Thermal correlation of the spin-½ transverse-field Ising antiferromagnet on the martini lattice at T = 4

The infinite martini lattice has sites A, B, C and D in each cell (x,y). The bonds are A–B, A–C, A–D(0,−1), B–C, B–D(−1,0), C–D and their translates, where a bare letter means cell 0. Each site has Pauli matrices X, Y, Z, and H is the sum of XᵢXⱼ over bonds and −2 Zᵢ over sites. Bound ⟨X₁X₂⟩, where spin 1 is on A and spin 2 is on B, in any equilibrium state at temperature T = 4 that has all of H's symmetries.

Bounds are rounded outwards (lower ones down, upper ones up), unless marked "about". Gaps come from the printed numbers.

In equilibrium no local operator a can lower the free energy, which gives the energy–entropy balance ⟨a†[H,a]⟩/T ≥ ⟨a†a⟩ ln(⟨a†a⟩/⟨aa†⟩). The right side is convex, and so at least its tangent (1 + t)⟨a†a⟩ − c⟨aa†⟩ whenever c ≥ eᵗ.

Number the nearby sites 3 = C, 4 = D(0,−1), 5 = D(−1,0). Then [H, X₁] = −4iY₁ and [H, Z₁] = −2iY₁X₂ − 2iY₁X₃ − 2iY₁X₄, and so on. Symmetry, with complex conjugation, reduces the averages needed below to m₁ = ⟨X₁X₂⟩, m₂ = ⟨Y₁Y₂⟩, m₃ = ⟨X₁X₄⟩, m₄ = ⟨X₁X₂Z₃⟩, m₅ = ⟨Z₁X₂X₄⟩, m₆ = ⟨Z₁Z₂⟩, m₇ = ⟨X₂X₄⟩ and m₈ = ⟨Z₁⟩. Each inequality is scaled to whole numbers.

For a lower bound:
The positive operator (1 + X₂X₃)(1 + X₁X₃) gives 1 + 3m₁ ≥ 0.
So m₁ ≥ −1/3.

For an upper bound:
a = Z₂ + X₁X₂ + Y₁Y₂ + Z₁ has ⟨a†a⟩ = 4, ⟨aa†⟩ = 4 and ⟨a†[H,a]⟩ = −12m₁ + 4m₂ − 8m₃ + 8m₄ + 8m₅, and with t = 0, c = 1 gives −3m₁ + m₂ − 2m₃ + 2m₄ + 2m₅ ≥ 0.
a = Z₂ + iX₁Y₂ − iY₁X₂ − Z₁ has ⟨a†a⟩ = 4 + 4m₁ + 4m₂ − 4m₆, ⟨aa†⟩ = 4 − 4m₁ − 4m₂ − 4m₆ and ⟨a†[H,a]⟩ = −8 − 24m₁ − 8m₂ − 8m₃ + 8m₆ − 8m₇, and with t = 1/8, c = 17/15 gives −59 − 451m₁ − 331m₂ − 60m₃ + 59m₆ − 60m₇ ≥ 0.
a = Z₂ + X₁X₂ + iX₁Y₂ + Z₁ has ⟨a†a⟩ = 4 + 2m₁ − 2m₂ + 2m₆ − 2m₈, ⟨aa†⟩ = 4 − 2m₁ + 2m₂ + 2m₆ + 2m₈ and ⟨a†[H,a]⟩ = −12 − 24m₁ + 12m₂ − 6m₃ + 4m₄ + 4m₅ − 12m₆ − 4m₇ + 20m₈, and with t = −1/4, c = 11/14 gives −40 − 127m₁ + 85m₂ − 21m₃ + 14m₄ + 14m₅ − 41m₆ − 14m₇ + 113m₈ ≥ 0.
The positive operator (1 + X₂X₄)(1 + X₁X₄) gives 1 + m₁ + m₃ + m₇ ≥ 0.
Stationarity, ⟨[H, X₁Y₂]⟩ = 0, gives −2m₁ + 2m₂ − m₄ − m₅ − m₈ = 0.
Added with weights 44, 1, 1, 71, 101, these make −28 − 841m₁ − 98m₃ + m₄ + m₅ + 18m₆ − 3m₇ + 12m₈ ≥ 0. As no m exceeds 1 in size, m₁ ≤ 105/841, about 0.125.

Imposing this for every a on k connected sites, at 12 equally spaced t up to ±1.375, with stationarity and positive density matrices on k + 1 sites, is a semidefinite program. Gaps are relative to the size of the last interval's midpoint, −0.168.
k | shapes of k sites | unknown averages | m₁ ≥ | m₁ ≤ | gap | time
1 | 2 | 8 | −0.975 | 0.450 | 848% | 0.2 s
2 | 2 | 29 | −0.293 | −0.067 | 135% | 0.3 s
3 | 3 | 162 | −0.214 | −0.121 | 55% | 3 s

At k = 3, the range is [−0.334, 0.848] without the balance inequalities, [−0.274, −0.118] with only the negative t, [−0.215, −0.104] with only the positive t, and [−0.217, −0.117] with four t up to ±1.125. Leaving out stationarity gives [−0.230, −0.098]. At other temperatures, with the t spaced to suit, it is [−0.063, −0.052] at T = 16, [−0.125, −0.087] at T = 8, [−0.253, −0.137] at T = 2 and [−0.239, −0.138] at T = 1.